Weighted clusters for the spin-1/2 ring-exchange model on the stacked square-kagome lattice, J = (1, 1, 1, 1), K = 0.5

Spins 1/2 sit on the infinite stacked square-kagome lattice (identical layers directly above each other). Its 3D cell has six sites (A1, A2, B1 to B4), and B2(0,1,0) is B2 shifted by (0,1,0) cells. Each cell's 18 bonds form four symmetry classes:
class 1, J₁ = 1: A1–B1, A1–B2(0,1,0), A1–B3, A1–B4(0,1,0), A2–B1(−1,0,0), A2–B2(−1,0,0), A2–B3, A2–B4 (in a layer, making sheets)
class 2, J₂ = 1: B1–B2, B1–B3, B2–B4, B3–B4 (in a layer, making squares)
class 3, J₃ = 1: A1–A1(0,0,1), A2–A2(0,0,1) (between layers, making chains)
class 4, J₄ = 1: B1–B1(0,0,1), B2–B2(0,0,1), B3–B3(0,0,1), B4–B4(0,0,1) (between layers, making chains)
H = Σ J Sᵢ·Sⱼ + K Σ R counts each bond once, with K = 0.5 and ħ = 1. Each cell has a term R on the rings B1–B1(0,0,1)–B2(0,0,1)–B2, B1–B1(0,0,1)–B3(0,0,1)–B3, B2–B2(0,0,1)–B4(0,0,1)–B4 and B3–B3(0,0,1)–B4(0,0,1)–B4. It is the cyclic permutation of the four spins plus its inverse. Bound the ground-state energy per site, e.

Bounds are rounded outwards (lower ones down, upper ones up). Unless stated otherwise, gaps and percentages come from the printed numbers.

Let c₁, c₂, c₃, c₄ be the means of ⟨S·S⟩ over each class and r that of ⟨R⟩ over the rings. Then e = (4/3)c₁ + (2/3)c₂ + (1/3)c₃ + (2/3)c₄ + (1/3)r. One bond has S·S = −3/4, 1/4 at total spin 0, 1, with levels −0.75, 0.25. R lies between −2 and 2. Term by term, e ≥ −3 × 0.75 − (2/3) × 1 > −2.9167.

Any state bounds e from above. These repeat a unit along the given cell vectors, perhaps with commuting or disjoint gates on top, so that interval arithmetic can evaluate them on the infinite lattice.
optimized unit | repeated by | e ≤
twelve unentangled spins | (1,0,0) (0,1,0) (0,0,2) | −0.5 + 10⁻⁶
one 12-site cluster | (1,0,0) (0,1,0) (0,0,2) | −0.6959
one 12-site cluster joined by three 4-site gates | (1,0,0) (0,1,0) (0,0,2) | −0.7569

For Anderson's cluster bound, spread one cell's total couplings, 8 for c₁, 4 for c₂, 2 for c₃, 4 for c₄ and 2 for r, over the matching terms in a cluster, to make an operator W. Averaged over its symmetry copies, ⟨W⟩ = 6e in the ground state, so e ≥ λ/6 for its lowest eigenvalue λ. The weights can be tuned, and other terms added with weights that cancel over equivalent places, since neither changes that average. These are five of 38 clusters tried with tuned weights, each the best trade-off of bound and simplicity in its size range, except III, picked as a weaker contrast:
I, a square with four of its 14 neighbours: A1, B1, B1(0,0,1), A1(0,0,1), B3, B3(0,0,1), B2, B2(0,0,1)
II, a triangle with six of its twelve neighbours: A1, B1, B3, A1(0,0,1), A1(0,0,−1), B1(0,0,1), B1(0,0,−1), B3(0,0,1), B3(0,0,−1)
III, a square with eight of its 14 neighbours: B1, B2, B2(0,0,1), B1(0,0,1), B3, B4, B3(0,0,1), B4(0,0,1), A1, A1(0,−1,0), A1(0,0,1), A1(0,−1,1)
IV, B1 with its six neighbours and six further sites: B1, B2, A2(1,0,0), B3, A1, B1(0,0,1), B1(0,0,−1), B2(0,0,1), B2(0,0,−1), A2(1,0,1), A2(1,0,−1), B3(0,0,1), B3(0,0,−1)
V, B1 with its six neighbours and nine further sites: B1, B2, B3, B4, A1, A2(1,0,0), B1(0,0,1), B1(0,0,−1), B2(0,0,1), B2(0,0,−1), B3(0,0,1), B3(0,0,−1), A1(0,0,1), A1(0,0,−1), A2(1,0,1), A2(1,0,−1)

The table has certified lower bounds on e, with the number of free weights in brackets. The gap is from a row's best bound to the best trial state's energy, relative to 0.8402, that state's depth below the infinite-temperature energy 1/12.
cluster | sites | bonds by class | equal weights | tuned weights | added pair terms | added four-site terms | gap | seconds
I | 8 | 4+4+1+3 | −1.2654 | −1.2261 (5) | −1.2192 (7) | −1.1905 (27) | 52% | 0.3
II | 9 | 6+3+2+4 | −1.1675 | −1.1675 (2) | −1.1548 (3) | −1.1384 (11) | 45% | 0.2
III | 12 | 8+8+2+4 | −1.1885 | −1.1789 (2) | −1.1789 (3) | −1.1578 (19) | 48% | 1
IV | 13 | 8+6+2+6 | −1.1435 | −1.0027 (11) | −0.9854 (29) | not run | 27% | 2
V | 16 | 12+8+4+6 | −1.0469 | −0.9787 (6) | −0.9674 (21) | not run | 25% | 20
On V, tuned weights close 24% of the gap from −1.0469 and added pair terms 3.9%. The 9 sites of II beat the 12 of III by 0.0194.

Number the sites of V from 1 to 16. Each row's terms share its weight evenly.
for | terms | equal weight | mean in a ground state of that W | tuned weight
c₁ | 1–5, 1–6 | 4/3 | −0.161 | 3.06
c₁ | 2–6, 3–5 | 4/3 | −0.261 | 1.55
c₁ | 7–13, 7–15, 8–14, 8–16 | 8/3 | −0.110 | 2.21
c₁ | 9–15, 10–16, 11–13, 12–14 | 8/3 | −0.345 | 1.18
c₂ | 1–2, 1–3 | 1 | 0.005 | 2.16
c₂ | 2–4, 3–4 | 1 | −0.254 | 0.15
c₂ | 7–9, 7–11, 8–10, 8–12 | 2 | −0.087 | 1.69
c₃ | 5–13, 5–14, 6–15, 6–16 | 2 | −0.401 | 2
c₄ | 1–7, 1–8 | 4/3 | −0.160 | 2.61
c₄ | 2–9, 2–10, 3–11, 3–12 | 8/3 | −0.258 | 1.39
r | 1–7–9–2, 1–7–11–3, 8–1–2–10, 8–1–3–12 | 2 | −1.192 | 2
Equal weights let c₁ be −0.345 on 9–15 but −0.110 on the equivalent 7–13. Tuning gives these two terms the weights 0.30 and 0.55, and both means become −0.194 in a mixture of the tuned W's lowest states. For total Sᶻ = 0, 1, 2, 3, 4, W's lowest levels are −5.8730, −5.8730, −5.8305, −5.6707, −5.1763, and no other sector goes below the least of them. With these rounded weights, interval Cholesky factorization proves W ≥ −5.8730, so e ≥ −0.9789. The table's −0.9787 comes from a separate certificate, with the weights tuned to seven decimals.

That optimum still tells apart operators that the lattice makes equivalent. Added terms equalize the sets (a), (b) and (c) in turn, each the best of up to four tried, using seven of the 15 further free weights.
set | added terms | mean just before its turn | weight
(a) | S·S on 2–5, 3–6 | −0.003 | 0.22
(a) | S·S on 4–5, 4–6 | 0.177 | 0.2
(a) | S·S on 9–13, 10–14, 11–15, 12–16 | −0.059 | −0.42
(b) | S·S on 1–4 | 0.010 | 0.32
(b) | S·S on 2–3 | −0.123 | −0.17
(b) | S·S on 9–11, 10–12 | −0.170 | −0.15
(c) | S·S on 1–13, 1–14, 1–15, 1–16 | 0.097 | 0.35
(c) | S·S on 2–15, 2–16, 3–13, 3–14 | 0.115 | 0.6
(c) | S·S on 5–7, 5–8, 6–7, 6–8 | 0.078 | −0.59
(c) | S·S on 5–11, 5–12, 6–9, 6–10 | 0.088 | −0.36
The eleven earlier weights are now 3.32, 1.76, 1.9, 1.02, 2.48, 0.15, 1.37, 2, 2.6, 1.4, 2. With this rounding, W ≥ −5.8125, so e ≥ −0.9688, a gain of 0.0101. With unrounded weights, the three steps bring 25%, 52% and 23% of the gain. The table's −0.9674 comes from a separate certificate, with all 21 free weights tuned to seven decimals.

The best lower bound is the table's entry for V with added pair terms, whose certificate isn't printed. So −0.9674 ≤ e ≤ −0.7569, which is 0.2569 to 0.4674 below the unentangled state's −0.5. Diagonalizing 18 sites with periods (1,0,0) (0,1,0) (0,0,3) gives an uncertified −0.7918.
uncertified mean | optimum of cluster V | best trial state | difference × coefficient in e
c₁ | −0.1838 | −0.1769 | 0.0092
c₂ | −0.1160 | −0.0701 | 0.0306
c₃ | −0.3902 | −0.3438 | 0.0155
c₄ | −0.1955 | −0.1343 | 0.0408
r | −1.1537 | −0.8109 | 0.1143
The last column adds up to 0.2104, which differs from cluster V's gap of 0.2105 owing to rounding.

Retuning cluster IV, without added terms, at other values of K gives these bounds, beside some of its uncertified means:
K | e ≥ | r
−0.1 | −0.8150 | 0.52
0.1 | −0.7760 | −0.06
0.3 | −0.8556 | −0.98
0.7 | −1.1666 | −1.27
0.9 | −1.3386 | −1.31
1.3 | −1.6955 | −1.36
Used as a trial state at another K, the original ground state has energy e + ((2/3)r)(K − 0.5), which can't be below that row's bound. Since e ≤ −0.7569, K = 1.3 gives r ≥ (−1.6955 + 0.7569)/(8/15) ≥ −1.760 and K = 0.1 gives r ≤ (−0.7760 + 0.7569)/(−4/15) ≤ 0.072.